Is the CCSD density matrix that of any state? H₂SiP⁻ with Si–H at 1.8 Å, (10e, 9o)

The model geometry is planar C2v, with these bond lengths in Å: Si–P 2.02; each Si–H 1.53. Angle: H1–Si–H2 100°. From there Si–H1 and Si–H2 are set to 1.8 Å, the pieces moving rigidly. H is the Coulomb Hamiltonian of 10 electrons in the 9 natural orbitals of a ¹A₁ CASSCF/cc-pVDZ solution, with 11 inner orbitals (6 a₁, 2 b₁, 3 b₂) kept full. This finite model is defined by its integrals in double precision, and its lower bounds say nothing about the continuum.

Orbitals (C2v labels; main atomic weights):
1 (a₁): mainly s; P 3s 79%
2 (a₁): σ(Si–P, Si–H); Si 3s 50%, P 3p 32%
3 (a₁): σ(Si–P, Si–H); H 1s 36%, Si 3p 35%
4 (b₂): σ(Si–H); H 1s 69%, Si 3p 26%
5 (b₁): π(Si–P); P 3p 51%, Si 3p 48%
6 (b₁): π*(Si–P); Si 3p 51%, P 3p 49%
7 (a₁): σ*(Si–P, Si–H); H 1s 43%, Si 3s 36%
8 (b₂): σ*(Si–H); Si 3p 50%, H 1s 29%, non-valence 13%
9 (a₁): σ*(Si–P); Si 3p 43%, P 3p 27%

The determinant Φ with occupations |222220000⟩ lies at −630.7566 hartree. E is H's lowest singlet eigenvalue, in millihartree (mEh) from there, and −E will be called the correlation energy. Which positivity conditions do the CCSD moments break, and does that take the CCSD energy below E?

Energy bounds are rounded outwards (lower ones down, upper ones up), and the Hartree–Fock, MP2, CCSD and CCSD(T) energies towards E. The bounds' gaps, and the percentages that follow, come from the printed numbers.

⟨H⟩ is linear in the one- and two-electron density matrices (the moments), so its minimum under conditions that every state obeys is a lower bound, here certified in interval arithmetic. The minimizing moments are called the optimum. With annihilators a, occupations n = a†a and their total N, ⟨B†B⟩ ≥ 0 for any linear combination B of monomials aa (D), a†a† (Q) or a†a (G). For aaa (T1) or a†aa (T2), the three-electron terms cancel in ⟨B†B + BB†⟩ ≥ 0. The moments are spin-invariant, and obey the sum rules ⟨X(N − 10)⟩ = ⟨XS_z⟩ = 0 for X = 1 or a†a.

Full CI (1,436 ¹A₁ functions) gives a state Ψ with the leading weights |222220000⟩ 0.898, |222202000⟩ 0.034, |221120110⟩ 0.011, |222020200⟩ 0.010, |212211100⟩ 0.0075, |220220200⟩ 0.0046. Ψ proves E ≤ −84.749 and is numerically exact, so a lower bound's gap to that is its own slack. MP2, CCSD (iterated from the CISD amplitudes) and CCSD(T) are floating-point values for the same H, on the restricted Hartree–Fock solution that Φ relaxes to. Its HOMO–LUMO gap is 0.40 hartree. In mEh from Φ, it lies at −0.320, MP2 at −57.006, CCSD at −83.682 and CCSD(T) at −84.361.

The CCSD moments are symmetrized matrix elements between its left (Λ) and right states. They obey the sum rules and give its energy, but since the two states differ, squares need not be positive. Like the optima, they are uncertified. In this selection, n with no arrow counts both spins, and S is an orbital's spin.
rounded mean of | Ψ | CCSD | DQG+T1+T2 | DQG
n₁ | 1.995 | 1.995 | 1.994 | 1.991
n₂ | 1.974 | 1.975 | 1.973 | 1.963
n₃ | 1.961 | 1.963 | 1.960 | 1.956
n₄ | 1.952 | 1.953 | 1.951 | 1.947
n₅ | 1.907 | 1.909 | 1.907 | 1.894
n₆ | 0.097 | 0.095 | 0.098 | 0.112
n₇ | 0.068 | 0.064 | 0.069 | 0.078
n₈ | 0.026 | 0.026 | 0.027 | 0.032
n₉ | 0.020 | 0.019 | 0.021 | 0.026
a†₆↑a†₆↓a₅↓a₅↑ | −0.183 | −0.183 | −0.183 | −0.190
a†₇↑a†₇↓a₄↓a₄↑ | −0.101 | −0.100 | −0.102 | −0.106
a†₇↑a†₇↓a₃↓a₃↑ | −0.069 | −0.067 | −0.069 | −0.072
S₇·S₈ | −0.011 | −0.011 | −0.011 | −0.013
S₃·S₄ | −0.009 | −0.009 | −0.009 | −0.012

An eigenvalue is the least value of a condition's mean square over B with coefficients of norm 1. For the CCSD moments:
condition | eigenvalue | its operator B
D | −0.00007 | 0.55 a₉↓a₉↑ + 0.49 a₉↓a₇↑ − 0.49 a₉↑a₇↓ − 0.32 a₆↓a₆↑ − 0.26 a₈↓a₈↑ + …
Q | −0.00012 | 0.59 a†₂↑a†₂↓ − 0.54 a†₅↑a†₅↓ + 0.46 a†₃↑a†₃↓ + 0.19 a†₁↑a†₁↓ − 0.18 a†₂↑a†₃↓ + …
G | −0.00014 | 0.40 a†₅↑a₆↑ − 0.40 a†₅↓a₆↓ − 0.38 a†₂↑a₇↑ + 0.38 a†₂↓a₇↓ + 0.36 a†₄↑a₈↑ + …
T1 | −0.00007 | 0.62 a₆↓a₆↑a₁↑ − 0.50 a₉↓a₉↑a₁↑ − 0.32 a₉↓a₇↑a₁↑ + 0.31 a₉↑a₇↓a₁↑ − 0.27 a₆↓a₆↑a₂↑ + …
T2 | −0.00026 | 0.51 n₆↑a₅↑ + 0.43 n₆↓a₅↑ − 0.27 a†₅↓a₆↓a₆↑ − 0.26 n₅↓a₅↑ + 0.19 n₉↑a₅↑ + …

CCSD violates D, for example on orbitals 2, 3 [σ(Si–P, Si–H)], 5 [π(Si–P)], 6 [π*(Si–P)] and 9 [σ*(Si–P)]. Take B₁ = a₅↑a₂↑, B₂ = a₅↑a₃↑ and B₃ = a₉↑a₆↑.
rounded mean of | Ψ | CCSD
B₁†B₁ = n₂↑n₅↑ | 0.941580 | 0.942385
B₂†B₂ = n₃↑n₅↑ | 0.936796 | 0.937550
B₃†B₃ = n₆↑n₉↑ | 0.001487 | 0.000847
B₁†B₂ = n₅↑a†₂↑a₃↑ | −0.000891 | −0.001222
B₁†B₃ = a†₂↑a†₅↑a₉↑a₆↑ | 0.012372 | 0.012293
B₂†B₃ = a†₃↑a†₅↑a₉↑a₆↑ | −0.026692 | −0.025627
For B = B₁ − 2B₂ − 69B₃, the last column gives ⟨B†B⟩ = 0.942385 + 4×0.937550 + 4761×0.000847 + 4×0.001222 − 138×0.012293 − 276×0.025627 = −0.039446, against 2.697607 in Ψ.

CCSD violates Q, for example on orbitals 2 [σ(Si–P, Si–H)], 5 [π(Si–P)], 6 [π*(Si–P)], 7 [σ*(Si–P, Si–H)] and 9 [σ*(Si–P)]. Take B₁ = a†₆↑a†₉↑, B₂ = a†₆↑a†₇↑ and B₃ = a†₂↑a†₅↑.
rounded mean of | Ψ | CCSD
B₁†B₁ = (1−n₆↑)(1−n₉↑) = 1 − n₆↑ − n₉↑ + n₆↑n₉↑ | 0.942791 | 0.943611
B₂†B₂ = (1−n₆↑)(1−n₇↑) = 1 − n₆↑ − n₇↑ + n₆↑n₇↑ | 0.920281 | 0.921251
B₃†B₃ = (1−n₂↑)(1−n₅↑) = 1 − n₂↑ − n₅↑ + n₂↑n₅↑ | 0.001083 | 0.000407
B₁†B₂ = −(1 − n₆↑)a†₇↑a₉↑ | 0.001026 | 0.001233
B₁†B₃ = a₉↑a₆↑a†₂↑a†₅↑ = a†₂↑a†₅↑a₉↑a₆↑ | 0.012372 | 0.012293
B₂†B₃ = a₇↑a₆↑a†₂↑a†₅↑ = a†₂↑a†₅↑a₇↑a₆↑ | 0.017615 | 0.015636
For B = 2B₁ + 3B₂ − 152B₃, the last column gives ⟨B†B⟩ = 4×0.943611 + 9×0.921251 + 23104×0.000407 + 12×0.001233 − 608×0.012293 − 912×0.015636 = −0.250349, against 13.500581 in Ψ.

The lower bounds L are:
conditions | L | gap over −E | seconds
DQ | −291.779 | 244% | 0.2
DQG | −97.908 | 16% | 0.2
DQG+T1 | −90.112 | 6.3% | 0.5
DQG+T1+T2 | −85.134 | 0.45% | 4.0
Each comes with an identity ⟨H⟩ − L = a sum of squares, which holds for any moments that obey the sum rules. Split by condition, the certificates found give, in mEh:
certificate | moments | D | Q | G | T1 | T2 | rounding | ⟨H⟩ − L
DQ | Ψ | 72.904 | 134.125 | – | – | – | 0.001 | 207.030
DQ | CCSD | 73.124 | 134.974 | – | – | – | −0.001 | 208.097
DQG | Ψ | 1.305 | 3.221 | 8.632 | – | – | 0.001 | 13.159
DQG | CCSD | 1.339 | 3.388 | 9.500 | – | – | −0.001 | 14.226
DQG+T1 | Ψ | 0.095 | 0.694 | 1.994 | 2.580 | – | 0.000 | 5.363
DQG+T1 | CCSD | 0.148 | 0.786 | 2.914 | 2.583 | – | −0.001 | 6.430
DQG+T1+T2 | Ψ | 0.004 | 0.016 | 0.063 | 0.000 | 0.301 | 0.001 | 0.385
DQG+T1+T2 | CCSD | 0.011 | 0.064 | 0.200 | 0.000 | 1.178 | −0.001 | 1.452

CCSD is at least 1.067 mEh above E (about 1.3% of −E), although no state has its moments. CCSD(T) is at least 0.388 mEh above E (about 0.46% of −E). MP2 is at least 27.743 mEh above E (about 33% of −E).